Handy–Bessis bounds for a linear rotor in the potential −12 cos θ + 4 cos²θ, with M = 0

A linear rigid rotor at an angle θ to a field has H = J² + V, with V = −12 cos θ + 4 cos²θ, in units of its rotational constant. Its angular momentum about the field is M = 0, and J is not truncated. Bound the lowest level of this sector, E₀.

Bounds, including derived ones, are rounded outwards (lower ones down, upper ones up). Widths and widening factors come from the printed numbers.

Let z = cos θ, with a prime for d/dz. The lowest state has no node, so μₜ = ∫zᵗψ dz are the moments of a positive measure. For a test function h, (H − E)h = R with
  R = (z² − 1)h″ + 2zh′ + (4z² − 12z − E)h.
At E = E₀, ∫Rψ dz = 0. Taking h = zᵗ gives
  4μₜ₊₂ − 12μₜ₊₁ + [t(t + 1) − E]μₜ − t(t − 1)μₜ₋₂ = 0
With μ₀ = 1, in terms of E and μ₁,
  μ₂ = 0.25E + 3μ₁
  μ₃ = 0.75E + 8.5μ₁ + 0.25Eμ₁
  μ₄ = (8 + 30E + E² + 336μ₁ + 24Eμ₁)/16
  μ₅ = (24 + 54E + 6E² + 624μ₁ + 94Eμ₁ + E²μ₁)/16
  μ₆ = (128 + 104E + 82E² + E³ + 1344μ₁ + 984Eμ₁ + 36E²μ₁)/64

Their Hankel matrix must be positive, also when weighted by 1 − z². For instance,
  μ₂ − μ₁² = 0.25E + 3μ₁ − μ₁² ≥ 0
  μ₂μ₄ − μ₃² = (8E − 6E² + E³ + 96μ₁ − 120Eμ₁ + 12E²μ₁ − 592μ₁² + 16Eμ₁² − 4E²μ₁²)/64 ≥ 0
Where that fails, some h has R > 0, which the integral above forbids at E₀. At E = −5.4,
  h = z² + 0.4z + 0.4
  h′ = 2z + 0.4
  h″ = 2
  R = 4z⁴ − 10.4z³ + 8.2z² − 1.84z + 0.16
R is positive for −1 < z < 1, with minimum 0.035 at z ≈ 0.153. As h > 0 too, the local energy E + R/h exceeds E, and E₀ > −5.4 (Barta).
At E = −5.1,
  h = −z⁴ + 300z³ + 800z² + 800z + 317
  h′ = −4z³ + 900z² + 1600z + 800
  h″ = −12z² + 1800z + 1600
  R = −4z⁶ + 1212z⁵ − 425.1z⁴ − 1270z³ + 560z² + 76z + 16.7
R is positive for −1 < z < 1, with minimum 5.1 at z ≈ 0.761. Also h > 0, so E₀ > −5.1.
At E = −4,
  h = −z² − 1.2z
  h′ = −2z − 1.2
  h″ = −2
  R = −4z⁴ + 7.2z³ + 4.4z² − 7.2z + 2
R is positive for −1 < z < 1, with minimum 0.14 at z ≈ 0.467. Here h changes sign at z = 0. Kept only where h < 0, so that hR < 0, the test function is a trial state of energy below E, so E₀ < −4.
At E = −5.03,
  h = z⁴ − 10z³ − 23z² − 23.7z − 8.8
  h′ = 4z³ − 30z² − 46z − 23.7
  h″ = 12z² − 60z − 46
  R = 4z⁶ − 52z⁵ + 53.03z⁴ + 10.9z³ − 16.49z² − 1.011z + 1.736
R is positive for −1 < z < 1. Here h changes sign at z ≈ −0.675, so E₀ < −5.03.
The table has the best bounds found as more moments are used, each with an exactly checked h. Diagonalization guides the search for E. The interval's width is relative to the first excitation energy in this sector, E₁ − E₀ ≈ 7.35.

moments up to | matrix size | E₀ | width | seconds
z² | 2 | [−8.1, 16.1] | 3.3 | 0.02
z⁴ | 3 | [−5.34, −4.2] | 0.16 | 0.02
z⁶ | 4 | [−5.090, −5.039] | 0.0069 | 0.02
z⁸ | 5 | [−5.06288, −5.06233] | 7.5×10⁻⁵ | 0.03
z¹⁰ | 6 | [−5.0626009, −5.0625974] | 4.8×10⁻⁷ | 0.03
z¹² | 7 | [−5.06259953, −5.06259940] | 1.8×10⁻⁸ | 0.04

With moments up to z⁶: leaving out the matrix weighted by 1 − z² widens the interval to [−5.112, −4.96], by a factor of 3.0.

Let E* be the lowest level for M = 1. With test functions (1 − z²)^(1/2) h,
  R = (z² − 1)h″ + 4zh′ + (4z² − 12z + 2 − E)h
  4μₜ₊₂ − 12μₜ₊₁ + [(t + 1)(t + 2) − E]μₜ − t(t − 1)μₜ₋₂ = 0
  μ₂ = −0.5 + 0.25E + 3μ₁
  μ₃ = −1.5 + 0.75E + 7.5μ₁ + 0.25Eμ₁
  μ₄ = (−40 + 22E + E² + 216μ₁ + 24Eμ₁)/16
At E = −1.5,
  h = z² + z + 0.6
  h′ = 2z + 1
  h″ = 2
  R = 4z⁴ − 8z³ + 3.9z² + 0.3z + 0.1
R is positive for −1 < z < 1, with minimum 0.095 at z ≈ −0.0347. Also h > 0, so E* > −1.5.
At E = −1.07,
  h = z⁴ − 4z³ − 14z² − 18.6z − 8.85
  h′ = 4z³ − 12z² − 28z − 18.6
  h″ = 12z² − 24z − 28
  R = 4z⁶ − 28z⁵ + 23.07z⁴ + 9.32z³ − 7.18z² − 1.302z + 0.8305
R is positive for −1 < z < 1, with minimum 0.078 at z ≈ 0.400. Here h changes sign at z ≈ −0.880, so E* < −1.07.
Moments up to z¹² put E* in [−1.10516512, −1.10516509], and E* − E₀ in [3.95743428, 3.95743444].